CH₃ torsion in tribromo(methyl)germane: the A–E splitting

The CH₃ group of tribromo(methyl)germane (SMILES [CH3][Ge]([Br])([Br])[Br]) turns about its C–Ge bond. In cm⁻¹, on 2π-periodic functions,

H = −5.17 d²/dφ² + V, V = 478(1 − cos 3φ)/2 + (1 − cos 6φ)/2.

V was fitted to MP2/def2-TZVP energies along a relaxed scan, and F = 5.17 comes from the reduced moment of inertia; the rounded numbers define H.

H mixes the waves exp(imφ) only within a class of m modulo 3. Let E_A and E_E be the lowest levels for m ≡ 0 and m ≡ 1, and bound δ = E_E − E_A. All claims are about this model, not about experiment.

Bounds, including derived ones, are rounded outwards (lower ones down, upper ones up). Widths, ratios and the difference of two Ritz values come from the printed numbers.

With c = cos 3φ, V = 240 − 239c − c² ≥ 0. The positive function exp(bc) has local energy Hψ/ψ = V + 46.53(bc − b²(1 − c²)). At b = 1.48 that is 138.0807 − 170.1356c + 100.9193c², least at c = 0.843, so by Barta's inequality both levels are at least 66.37.

In plane waves the diagonal is 5.17m² + 239.5, and m is coupled to m ± 3 by −119.5 and to m ± 6 by −0.25. For E_E keep the 5 waves m = −5, −2, 1, 4, 7, whose diagonal entries are 368.75, 260.18, 244.67, 322.22, 492.83. The lowest eigenvector of this block is about (0.237, 0.583, 0.672, 0.376, 0.108), and gives E_E ≤ 73.91.

Since V ≥ 0 and E_E ≤ 74, on the omitted waves H − E_E is at least the diagonal matrix 5.17m² − 74, which is 256.88 at m = −8, 443 at m = 10, 551.57 at m = −11 and 799.73 at m = 13, and larger beyond. Eliminating them (a Schur complement) therefore takes at most Σₘ H_am H_mb/(5.17m² − 74) from the block, as a matrix in a and b. The corners lose 119.5²/256.88 + 0.25²/551.57 = 55.591 at m = −5 and 119.5²/443 + 0.25²/799.73 = 32.235 at m = 7; the off-diagonal entries beside them lose 0.116 and 0.0674, and the diagonal loses 0.000243 at m = −2 and 0.000141 at m = 4. With 69.64 subtracted from its diagonal, the lowered block has the positive pivots 243.5, 131.8, 66.45, 36.85, 0.039. So E_E ≥ 69.64.

Keeping more waves of least |m| in each class gives:

waves | E_A | E_E | δ | width/final δ | time
1 | ≤ 239.5 | ≤ 244.7 | no bound | – | 2 ms
3 | [9, 93] | [−194, 96] | [−287, 87] | 120000 | 10 ms
5 | [70.70, 73.24] | [69.64, 73.91] | [−3.6, 3.3] | 2200 | 20 ms
7 | [71.757, 71.816] | [71.74, 71.86] | [−0.08, 0.11] | 60 | 40 ms
9 | [71.77256, 71.77322] | [71.7755, 71.7772] | [0.0022, 0.0047] | 0.79 | 60 ms
11 | [71.7726771, 71.7726810] | [71.775855, 71.775868] | [0.003174, 0.003191] | 0.0053 | 90 ms
13 | [71.772677606, 71.772677620] | [71.775856967, 71.775857014] | [0.003179347, 0.003179408] | 1.9×10⁻⁵ | 100 ms

With 1 wave the omitted floor, 46.53 at |m| = 3, is not above the rounded upper bound 239.5, so E_A has no Schur bound. Barta's bound misses E_A by 5.4, or 1700 times δ, and the Schur bound overtakes it with 5 waves. The two levels' brackets separate with 9 waves. The difference of two Ritz values is no bound: with 7 waves it is 0.044. For tribromo(methyl)germane the splitting is 95.314 to 95.317 MHz, 0.000615 of the free rotor's value 5.17 cm⁻¹.

Changing one thing at a time:

change | waves | E_A | δ | lower end/0.003179347
CD₃ (F = 2.59) | 17 | [51.463, 51.464] | [1.366×10⁻⁵, 1.367×10⁻⁵] | 0.00430
CT₃ (F = 1.74) | 21 | [42.414, 42.415] | [2.308×10⁻⁷, 2.309×10⁻⁷] | 7.26×10⁻⁵
cos 6φ term dropped | 13 | [71.527, 71.528] | [0.00320935, 0.00320941] | 1.01
coefficient 478 lowered to 410 | 13 | [66.264, 66.265] | [0.007255, 0.007256] | 2.28
coefficient 478 raised to 550 | 15 | [77.190, 77.191] | [0.001399, 0.001400] | 0.440

Without the term in cos 6φ H is Mathieu's operator with q = 478/46.53 ≈ 10.2729. The deep-well formula 279.18·√(2/π)·q^(3/4)·exp(−4√q) gives 0.003457, which is 1.08 times the certified 0.00320935.

Gaps and ratios use the printed bounds unless stated. Intermediate decimals and uncertified values are each rounded from full precision. The final splitting is the row with 13 waves.